Sturmian bounds for H₈⁷⁺ as a piece of the simple cubic lattice

Nuclei 1–8, each of charge 1, are fixed at (0,0,1), (0,1,1), (1,0,1), (1,1,0), (1,1,1), (1,2,1), (2,1,1) and (2,2,1), in units of 2. An electron in ℝ³, at distances r₁, …, r₈ from them, has H = −½Δ − 1/r₁ − … − 1/r₈ in atomic units. We enclose its ground energy E.

Bounds are rounded outwards (lower ones down, upper ones up), and the ratios Mv/v up for E's lower bound and down for its upper one. Gaps and percentages of −E come from the printed bounds.

The point group C₂v makes the sites within {1,8} and {2,3,6,7} equivalent. The table gives the distances Rᵢⱼ, the potential of the other charges Zⱼ, and ⟨H⟩ (rounded up) in each nucleus's own 1s orbital. Distances, overlaps and matrices are shown rounded, but used unrounded.
site | to 1 | to 2 | to 3 | to 4 | to 5 | to 6 | to 7 | to 8 | Σ Zⱼ/Rᵢⱼ | 1s energy
1 | 0 | 2 | 2 | 3.46 | 2.83 | 4.47 | 4.47 | 5.66 | 2.27 | −2.70
2 | 2 | 0 | 2.83 | 2.83 | 2 | 2.83 | 4 | 4.47 | 2.53 | −2.96
4 | 3.46 | 2.83 | 2.83 | 0 | 2 | 2.83 | 2.83 | 3.46 | 2.49 | −2.94
5 | 2.83 | 2 | 2 | 2 | 0 | 2 | 2 | 2.83 | 3.21 | −3.56
Site 5 gives E ≤ −3.56, and merging all 8 units of charge gives E ≥ −32.

In the inner product of −½Δ + k²/2, k/rᵢ = Σₙ Pᵢₙ/n, where Pᵢₙ projects on the n² Sturmians of shell n about site i (hydrogen orbitals, all with exponent k). So H ≥ −k²/2 exactly when K = Σ ZᵢPᵢₙ/n is at most k (Birman–Schwinger). Past shell N, replacing 1/n by 1/(N+1) raises K and gives a lower bound on E, while replacing it by 0 gives an upper bound. As Σₙ Pᵢₙ = 1, either leaves a finite matrix.

For N = 1, K ≤ 4 + ½Σ ZᵢPᵢ₁, and that sum's nonzero eigenvalues are those of Mᵢⱼ = S(Rᵢⱼ)Zⱼ, with the overlap S(R) = (1+kR)e^(−kR). For a positive v, the top one lies between the least and greatest (Mv)ᵢ/vᵢ (Collatz–Wielandt). At k = 4.6, S(2) = 0.0010 and the rest are under 0.0005. With v = 1 the greatest ratio is 1.006. So K ≤ 4 + 1.006/2 ≤ 4.6, and E ≥ −10.58.
For the upper bound, K ≥ Σ ZᵢPᵢ₁. At k = 1.58, S(2) = 0.176, S(2.83) = 0.063, S(3.46) = 0.027, S(4) = 0.013, S(4.47) = 0.0069 and S(5.66) = 0.0013. Here are M, with its columns summed over equivalent sites, and a v:
M | 1,8 | 2,3,6,7 | 4 | 5 | v | Mv/v
1 | 1.001 | 0.367 | 0.027 | 0.063 | 4 | 1.612
2 | 0.183 | 1.139 | 0.063 | 0.176 | 5 | 1.617
4 | 0.054 | 0.251 | 1 | 0.176 | 4 | 1.720
5 | 0.125 | 0.706 | 0.176 | 1 | 8 | 1.592
So K reaches 1.592 ≥ 1.58, and E ≤ −1.2482.

More shells, with k tuned, give these bounds in interval arithmetic. Only functions invariant under C₂v are needed, as the ground state is positive.
N | functions | tail 8/(N+1) | lower | upper | gap/(−E) | time
1 | 4 | 4 | −10.2 | −1.2 | 243% | 20 ms
2 | 15 | 8/3 | −5.63 | −1.97 | 99% | 20 ms
3 | 38 | 2 | −4.19 | −2.66 | 41% | 20 ms
4 | 76 | 8/5 | −3.84 | −3.20 | 17% | 30 ms
6 | 215 | 8/7 | −3.732 | −3.647 | 2.3% | 60 ms
8 | 464 | 8/9 | −3.718 | −3.694 | 0.65% | 0.2 s
12 | 1420 | 8/13 | −3.7116 | −3.7050 | 0.18% | 2.1 s
13 | 1778 | 4/7 | −3.7111 | −3.7059 | 0.14% | 3.1 s
From N = 8 to 13 the gap falls like N^−3.2. The upper bound passes site 5's −3.56 by N = 6. An uncertified Ritz calculation in 380 Gaussians gives −3.7091.

A cut only misprices the weight beyond it. Here, uncertified, are the N = 13 trial state's weights ⟨Pᵢₙ⟩ in percent, the Gaussians' ⟨1/rᵢ⟩ = −∂E/∂Zᵢ, and the same derivative of the N = 2 lower bound.
site | n=1 | 2 | 3 | 4 | 5 | 6 | 7 | n>7 | ⟨1/rᵢ⟩ | at N=2
1 | 0.8 | 3.5 | 11.5 | 23.4 | 28.2 | 19.9 | 8.0 | 4.7 | 0.366 | 1.21
2 | 4.0 | 11.9 | 26.3 | 33.0 | 18.4 | 3.7 | 0.8 | 1.9 | 0.508 | 1.31
4 | 4.6 | 14.3 | 31.1 | 34.3 | 12.7 | 0.5 | 0.9 | 1.6 | 0.540 | 1.22
5 | 42.1 | 37.0 | 15.6 | 3.6 | 1.1 | 0.2 | 0.1 | 0.3 | 1.08 | 1.90
So ⟨−½Δ⟩ ≈ −3.709 + 2×0.366 + 4×0.508 + 0.540 + 1.08 ≈ 0.68. Cutting only some sites from 8 shells to 2 drops the lower bound from −3.718 to −4.301 for {2,3,6,7} (16% of −E), −4.160 for {1,8} (12%), −3.818 for {4} (2.7%) and −3.731 for {5} (0.35%).

Taking one nucleus away, with the others fixed, releases its repulsion less the rise in E:
removed | N | new E | repulsion lost | net energy released
1 | 9 | [−3.374, −3.360] | [2.2662, 2.2663] | [1.915, 1.935]
2 | 7 | [−3.273, −3.238] | [2.5342, 2.5343] | [2.061, 2.102]
4 | 14 | [−3.2241, −3.2197] | [2.4915, 2.4916] | [2.0001, 2.0098]
5 | 11 | [−2.8826, −2.8733] | [3.2071, 3.2072] | [2.369, 2.384]
Losing nucleus 5 provably releases most among these.